Magnetization steps of spins 1/2 on a polyhedron of 8 quadrilaterals and 4 pentagons

All 16 sites have spin s = 1/2. H = Σ J Sᵢ·Sⱼ over 26 bonds:
J = 1 on the path 1–2–…–16, 1–4, 1–6, 2–15, 3–11, 4–10, 5–8, 6–14, 7–13, 9–12, 11–16, 13–16
Bound the lowest energy E(S) of each total spin. With M the total Sᶻ, which M are provably the ground state's in H − hM?

Bounds on E(S) are rounded outwards (lower ones down, upper ones up), and the largest ε is rounded up. Gaps, steps and percentages come from the printed numbers.

The polarized state has E(8) = 26×0.25 = 6.5. A magnon Σ uᵢS⁻ᵢ lowers this by ε if εuᵢ = Σⱼ J sⱼ(uᵢ − uⱼ). Here Σⱼ J sⱼ is 1.5 on {1,2,3,5,7,8,9,10,12,14,15,16} and 2 on {4,6,11,13}, which leads to ε(ε − 1/2)(ε − 3/2)²(ε − 2)²(ε² − (9/2)ε + 4)(ε⁴ − 7ε³ + (67/4)ε² − (63/4)ε + 19/4)² = 0. The largest ε is the top root of ε² − (9/2)ε + 4, just under 3.2808. Magnons are bosons whose hard cores and SᶻSᶻ repulsion (J > 0) only raise the energy, so E(8 − k) ≥ 6.5 − 3.2808k, and ε is the saturation field.

For S = 3, split H − 2M into solvable pieces, whose minima add up to a lower bound. S(A) sums the spins on the sites A, and a ⊗ b → c gives the sizes of two spins and of their sum. M′ is a piece's own M:
  0.4 S₁·S₂ − 0.4M′ is least at 1/2 ⊗ 1/2 → 0: 0.4×(−0.75) − 0.4×0 = −0.3; likewise S₂·S₃, S₅·S₈, S₇·S₈, S₉·S₁₀, S₉·S₁₂, S₁₄·S₁₅ and S₁₅·S₁₆
  0.6 S₂·S₁₅ − 0.6M′ is least at 1/2 ⊗ 1/2 → 0: 0.6×(−0.75) − 0.6×0 = −0.45; likewise S₈·S₉
  0.4 S₂·S(1,3) − 0.6M′ is least at 1/2 ⊗ 1 → 1/2: 0.4×(−1) − 0.6×(1/2) = −0.7; likewise S₈·S(5,7), S₉·S(10,12) and S₁₅·S(14,16)
  0.2 S₂·S(1,3,15) is least at 1/2 ⊗ 3/2 → 1: 0.2×(−1.25) = −0.25; likewise S₈·S(5,7,9), S₉·S(8,10,12) and S₁₅·S(2,14,16)
  S(1,5)·S(4,6) − M′ is least at 1 ⊗ 1 → 0: −2 − 1×0 = −2; likewise S(3,10)·S(4,11), S(6,13)·S(7,14) and S(11,13)·S(12,16)
Bonds in several pieces get their full J: 2×0.4 + 0.2 = 1 on 1–2; 0.6 + 2×0.2 = 1 on 2–15 (and bonds equivalent by symmetry). The pieces' fields total 1 + 0.6 + 0.4 = 2 on 1, 3, 5, 7, 10, 12, 14, 16; 2×0.6 + 2×0.4 = 2 on 2, 8, 9, 15; 2×1 = 2 on 4, 6, 11, 13. The sum is −8×0.3 − 2×0.45 − 4×0.7 − 4×0.25 − 4×2 = −15.1, so at M = S, E(S) ≥ −15.1 + 2S.

A moment bound minimizes ⟨H⟩ requiring only ⟨O†O⟩ ≥ 0 for spin polynomials O of a given degree, and that S² acts as S(S+1) in the moments used. From degree 2 it also uses two facts about a sector's lowest state: ⟨[H, Sᵢ·Sⱼ×Sₖ]⟩ = 0, and ⟨[O, [H, O]]⟩ ≥ 0 for O = Σ c Sᵢ·Sⱼ. At S = 3 the sizes are 21 (<0.1 s) and 757 (2 s) moments. Certified bounds on E(S), with the pieces retuned for each S:
S | multiplets | magnons ≥ | pieces ≥ | degree 1 ≥ | degree 2 ≥ | trial ≤
7 | 15 | 3.219 | 3.000 | −6.910 | 3.219 | 3.220
6 | 104 | −0.062 | −0.500 | −9.490 | 0.074 | 0.180
5 | 440 | −3.343 | −3.834 | −11.701 | −2.647 | −2.381
4 | 1260 | −6.624 | −6.834 | −13.544 | −4.925 | −4.478
3 | 2548 | −9.904 | −9.100 | −15.019 | −6.775 | −6.147
2 | 3640 | −13.185 | −10.500 | −16.124 | −8.101 | −7.782
1 | 3432 | −16.466 | −10.500 | −16.847 | −8.883 | −8.470
0 | 1430 | −19.747 | −10.500 | −16.583 | −9.184 | −9.085

Relative to the spectrum's width, about 6.5 + 9.085 = 15.585, the worst gaps to the trial energies are 68% for magnons (at S = 0), 19% for pieces (at S = 3), 65% for degree 1 (at S = 7) and 4.0% for degree 2 (at S = 3).

M = S is lowest wherever its trial energy − hS is below the lower bound − hS′ of every other spin S′. That proves these steps below saturation:
  M = 0 between h = 0 and −8.883 + 9.085 = 0.202
  M = 6 between h = 0.18 + 2.647 = 2.827 and 3.219 − 0.18 = 3.039
  M = 7 between h = 3.22 − 0.074 = 3.146 and 6.5 − 3.22 = 3.28
The widest of these, at 3/4 of the full M, spans 6.5% of the saturation field. The table leaves M = 1, 2, 3, 4 and 5 undecided.